An image state outside a dielectric in a pressing field

The image charge is 0.5, so v = 0.125/z. In atomic units H = −½ d²/dz² + V on the continuum z > 0, with a hard wall at 0 and V = −v + 0.0001z. Enclose E, the second level.

Bounds are rounded outwards (lower ones down, upper ones up), and coefficients so as to lower each tangent and raise the parabola; even an exact value may get a small safety margin. Gaps and percentages come from the printed numbers.

Since V ≥ −0.125/z, the Coulomb level with one node, n = 2, gives E ≥ −0.125²/(2·2²) = −1/512. V is convex in 1/z, so it lies above its tangent at z = 22, 0.004399 − 0.1735/z. Hence E ≥ 0.004399 − 0.1735²/(2·2²) ≥ 0.000636. V is concave in z², so it lies below the parabola −0.002687 + 0.000002227z² that touches at z = 40. Its frequency is ω = √0.000004454, so E ≤ −0.002687 + 3.5ω ≤ 0.0047.

Some values, each from the unrounded v:
z | V | tangent | parabola
1 | −0.125 | −0.169 | −0.00268
3 | −0.0414 | −0.0534 | −0.00267
8 | −0.0148 | −0.0173 | −0.00254
20 | −0.00425 | −0.00428 | −0.00180
30 | −0.00117 | −0.00138 | −6.83e-4
50 | 0.00250 | 9.29e-4 | 0.00288
80 | 0.00644 | 0.00223 | 0.0116
200 | 0.0194 | 0.00353 | 0.0864

Temple's E ≥ ⟨H⟩ − variance/(ρ − ⟨H⟩) needs a floor ρ under all but two levels. The tangent at z = 35, with n = 3, gives 0.006999 − 0.2476²/(2·3²) ≥ 0.003593. That is used as ρ.

Lehmann's and Ritz's bounds from z (1 + (α − 0.125)z)exp(−αz), with a geometric sequence of α chosen afresh in each row. The moments (uncertified) are Ritz's, and the variance is that of the mixture with the highest Temple bound. Gaps are relative to the last ⟨v⟩.
functions | first α | ratio | ⟨z⟩ | ⟨v⟩ | variance | lower | upper | gap/⟨v⟩ | seconds, given the α
2 | 0.11 | 1.2 | 32.4 | 0.00646 | 3.9e-7 | 0.00161 | 0.00185 | 0.039 | 0.02
3 | 0.064 | 1.5 | 33.3 | 0.00591 | 9.4e-8 | 0.001776 | 0.001826 | 0.0082 | 0.02
4 | 0.09 | 1.2 | 32.4 | 0.00610 | 2.3e-8 | 0.001800 | 0.001812 | 0.0020 | 0.02
6 | 0.06 | 1.3 | 32.5 | 0.00611 | 2.7e-9 | 0.0018095 | 0.0018111 | 2.6e-4 | 0.03
9 | 0.05 | 1.2 | 32.4 | 0.00611 | 2.9e-11 | 0.001810864 | 0.001810881 | 2.8e-6 | 0.04
13 | 0.03 | 1.2 | 32.4 | 0.00611 | 2.6e-12 | 0.0018108780 | 0.0018108795 | 2.5e-7 | 0.05

So 0.0018108780 ≤ E ≤ 0.0018108795. Half of the variance comes from z < 12 with two functions, and from z < 40 with 13. Relative to ⟨v⟩, the earlier lower bounds fall short of the best upper one by 62% (Coulomb) and 19% (tangent).

Some low levels:
level | tangent | parabola | lower | upper
1 | −0.00705 | −0.00182 | −0.0066635 | −0.0066634
2 | 0.000636 | 0.0047 | 0.0018108 | 0.0018109
3 | 0.003593 | 0.008119 | 0.0055884 | 0.0055885
4 | 0.00564 | 0.010821 | 0.0084035 | 0.0084042